Two strictly correlated electrons in a dome-shaped dot with a Gaussian core

In the continuous plane, two electrons have a density ρ that is the sum of a part ∝ exp(−r²), holding 0.25, and a part ∝ (1 − r²/100)³ for r < 10, holding 1.75. Pairs at distance d repel with w = exp(−d/5)/d. V is the least mean repulsion of any plan, a joint distribution of the two positions with density ρ.

Bounds on the repulsion are rounded outwards (lower ones down, upper ones up). Gaps come from the printed numbers.

The distance is at most r₁ + r₂, with equality on opposite sides of the centre. Its mean is therefore at most ∫rρ ≈ 0.25·0.8862 + 1.75·(256/63) ≈ 7.333, and as w is falling and convex, V ≥ w(∫rρ) ≥ 0.0314. Convexity also makes it best to match small radii with large ones, since swapping partners brings two distances closer together whenever one pair has both larger radii. With N(r) the mean number within r, the optimal plan has N(r₁) = t and N(r₂) = 2 − t, for t uniform in (0, 1). The two radii meet at r = 3.61.

To bound its energy, cut t into K equal slices. Since w is convex, a pair's mean repulsion in a slice is at least w at its mean distance (Jensen), and at most the chord of w there, drawn across all distances that the positions' ranges allow (w at the least, if they are unbounded). For K = 5, with the chords from unrounded radii:
t | inner radius | outer radius | mean distance | repulsion ≥ | ≤
0 to 0.2 | 0 to 0.916 | 6.47 to ∞ | 0.5736 + 7.286 | 0.0264 | 0.0424
0.2 to 0.4 | 0.916 to 1.59 | 5.55 to 6.47 | 1.24 + 5.98 | 0.0326 | 0.0340
0.4 to 0.6 | 1.59 to 2.33 | 4.85 to 5.55 | 1.96 + 5.19 | 0.0334 | 0.0347
0.6 to 0.8 | 2.33 to 3.00 | 4.22 to 4.85 | 2.67 + 4.53 | 0.0329 | 0.0339
0.8 to 1 | 3.00 to 3.61 | 3.61 to 4.22 | 3.31 + 3.91 | 0.0326 | 0.0335

Averaging over the slices, with the last upper bound standing for V in gap/V:
K | V ≥ | V ≤ | gap/V | time
1 | 0.0314 | 0.1344 | 325% | <0.01 s
2 | 0.0315 | 0.0537 | 70% | <0.01 s
5 | 0.03158 | 0.03570 | 13% | 0.01 s
20 | 0.03164 | 0.03204 | 1.3% | 0.04 s
100 | 0.031655 | 0.031687 | 0.10% | 0.2 s
500 | 0.03165622 | 0.03165919 | 0.0094% | 0.9 s

The dual certificate is the Kantorovich potential u, with u′(r) = w′(r + f), where f is the partner's radius, and u(∞) = 0. Then u(r₁) + u(r₂) − w(d) is greatest on the plan, where it equals 0.1075, so V = ∫ρu − 0.1075. Uncertified values:
r | N(r) | f | w(r + f) | u(r) | u(f)
0.18 | 0.010 | 8.506 | 0.0203 | 0.1065 | 0.0213
0.41 | 0.050 | 7.67 | 0.0246 | 0.1049 | 0.0273
0.76 | 0.150 | 6.78 | 0.0294 | 0.1018 | 0.0352
1.2 | 0.289 | 6.02 | 0.0327 | 0.0971 | 0.0431
1.8 | 0.456 | 5.34 | 0.0336 | 0.0903 | 0.0508
2.3 | 0.591 | 4.876 | 0.0332 | 0.0847 | 0.0560
2.8 | 0.737 | 4.41 | 0.0328 | 0.0791 | 0.0613
3.3 | 0.897 | 3.924 | 0.0326 | 0.0735 | 0.0666
3.8 | 1.062 | 3.43 | 0.0326 | 0.0680 | 0.0721
4.5 | 1.292 | 2.70 | 0.0329 | 0.0603 | 0.0801
5.6 | 1.612 | 1.55 | 0.0335 | 0.0478 | 0.0932
6.8 | 1.854 | 0.749 | 0.0293 | 0.0349 | 0.1019